Resonant atoms and molecules on the plaquette square lattice at filling 1

Each site of the infinite plaquette square lattice (disjoint 2×2 plaquettes, joined by link bonds) holds any number of atoms a and molecules b, with n = n_a + 2n_b. A site has 2 plaquette bonds and 2 link bonds.
H = −Σ_plaquette K_ij − ¼ Σ_link K_ij + Σ u_i, with K_ij = a_i†a_j + ½b_i†b_j + h.c. and u = ¾n(n − 1) + (3/2)n_b − (3/8)(b†a² + h.c.).
Bound e, the lowest energy per site at mean density ⟨n⟩ = 1.

Bounds and percentage ranges are rounded outwards (lower ends down, upper ends up), and the tail's coefficients down. Gaps and other percentages come from the printed numbers.

Anderson's bound writes H as a sum of overlapping cluster Hamiltonians h, each at least its lowest level. A chemical potential handles the density: replacing u by v = u + 1.2n shifts e by 1.2. Each h conserves N = Σ n, so small N can be diagonalized (levels at or near the minimum are rounded down, to certified floors). For the tail of large N, h is bounded by a sum of one-site floors, since ±K_ij ≤ n_i + n_j, and b†a² + h.c. ≤ 4n_b + ¼n_a(n_a − 1) gives u ≥ −(21/32)n + (21/32)n².
A plaquette bond has h = −K₁₂ + 0.4(v₁ + v₂). On |b, 0⟩, |a, a⟩, |a², 0⟩ (symmetrized) it is [1.66, 0, −0.15√2; 0, 0.96, −2; −0.15√2, −2, 1.56]. For N = 0…4 the lowest levels are 0, −0.52, −0.7703, −0.743, −0.435. For whole n the floor is 0.2625n² − 0.7825n ≥ 0.6n − 1.785 on each end, so h ≥ 0.6N − 3.57, which is at least −0.57 from N = 5 on.
A link bond has 1/4 times the h of a plaquette bond.
So e ≥ −1.2 − 0.7703 − 0.1926 ≥ −2.163.

For the star of bonds around a site, let h be 0.59u + 0.64n at the centre, plus the mean of 0.35u + 0.61n − K over its 2 plaquette neighbours, plus the mean of 0.06u + 0.18n − 0.25K over its 2 link neighbours. For N = 0…8 the lowest levels are 0, −0.287, −0.453, −0.539, −0.574, −0.5748, −0.549, −0.498, −0.426, and none is below −0.332 from there to N = 14. For whole n the floor is 0.38718n² − 0.99719n ≥ 0.1n − 0.71001 on the centre, 0.11484n² − 0.30985n ≥ 0.1n − 0.36034 on each of 2 tips and 0.019687n² − 0.054688n ≥ 0.1n − 0.30376 on each of 2 tips, so h ≥ 0.1N − 2.03821, which is at least −0.5383 from N = 15 on. The stars add up to H with u replaced by u + 1.43n, so e ≥ −1.43 − 0.5748 ≥ −2.005.

Trial states bound e from above. The best Gutzwiller product of one-site states that was found has probabilities P(0), P(1), … ≈ 0.297, 0.454, 0.205, 0.040, 0.004, <0.001, … with |⟨a⟩| = 0.98 and |⟨b⟩| = 0.05. From its unrounded amplitudes, on-site energy 0.499 and hopping −2.401 give e ≤ −1.902. Products of clusters of 2 sites, holding 1/2 of the plaquette bonds, give −1.913. Those of 3 sites, holding 1/2 of the plaquette bonds and 1/6 of the link bonds, give −1.914.

In the table, a cluster's bonds first have equal weights within a class, each with its share of its ends. Then each u, n and bond gets its own weight. The chemical potential is optimized for every entry. Sectors up to the listed N are certified one by one, on symmetric states, which hold the lowest level by Perron–Frobenius. Gaps from the reweighted bounds to −1.914 are relative to T = 2.40, the size of the hopping energy in the cluster product.
clusters | sites | N ≤ | states in the largest sector | e ≥ (equal) | e ≥ (reweighted) | gap | seconds
bonds | 2, 2 | 18 | 195 | −2.163 | −2.163 | 10% | 0.3
pairs of adjacent bonds of one class | 3, 3 | 8 | 158 | −2.071 | −2.069 | 6.5% | 0.2
4-rings | 4, 4, 4 | 10 | 738 | −2.035 | −2.030 | 4.8% | 0.6
stars | 5 | 13 | 13508 | −2.007 | −2.005 | 3.8% | 2

Once averaged over the lattice's symmetries, a state has the same ⟨n⟩, ⟨u⟩ and ⟨K⟩ throughout each class, and reweighting exploits that. The optimum of the equally weighted stars has these uncertified averages:
part | averages | its best share of the class's u or K
α: 1 site of degree 4 | ⟨n⟩ = 1.00, ⟨u⟩ = 0.434 | 0.58
β: 2 sites of degree 1 | ⟨n⟩ = 1.00, ⟨u⟩ = 0.412 | 0.35
γ: 2 sites of degree 1 | ⟨n⟩ = 1.00, ⟨u⟩ = 0.384 | 0.07
2 plaquette bonds α–β | ⟨K⟩ = 1.95 | 1.00
2 link bonds α–γ | ⟨K⟩ = 1.89 | 1.00
After reweighting, ⟨u⟩ = 0.422 on sites, ⟨K⟩ = 1.95 on plaquette bonds and ⟨K⟩ = 1.91 on link bonds. Leaving the weights of n or of u unoptimized gives −2.006 or −2.007. With all weights free, also making equivalent sites agree on every P(n) up to n = 4 adds nothing visible. At the reweighted optimum (−2.005) the 5-site cluster has N = 5, and P(n) ≈ 0.268, 0.494, 0.210, 0.027, 0.001, <0.001, … on a site of degree 4, against 0.292, 0.461, 0.206, 0.038, 0.003, <0.001, … in the cluster product. Thus −2.005 ≤ e ≤ −1.914, and the Gutzwiller bound is too high by 0.50% to 4.3% of T.

With the hopping scaled by s, using reweighted 4-rings:
s | e ≥ | Gutzwiller e ≤
1/4 | −0.285 | −0.204
1/2 | −0.834 | −0.730
3/4 | −1.425 | −1.307
5/4 | −2.641 | −2.506
3/2 | −3.255 | −3.115
2 | −4.492 | −4.343
As e is concave in s, the true hopping energy at s = 1 is at least (−4.492 + 1.914)/1 = −2.578 and at most (−1.914 + 0.285)/0.75 = −2.172.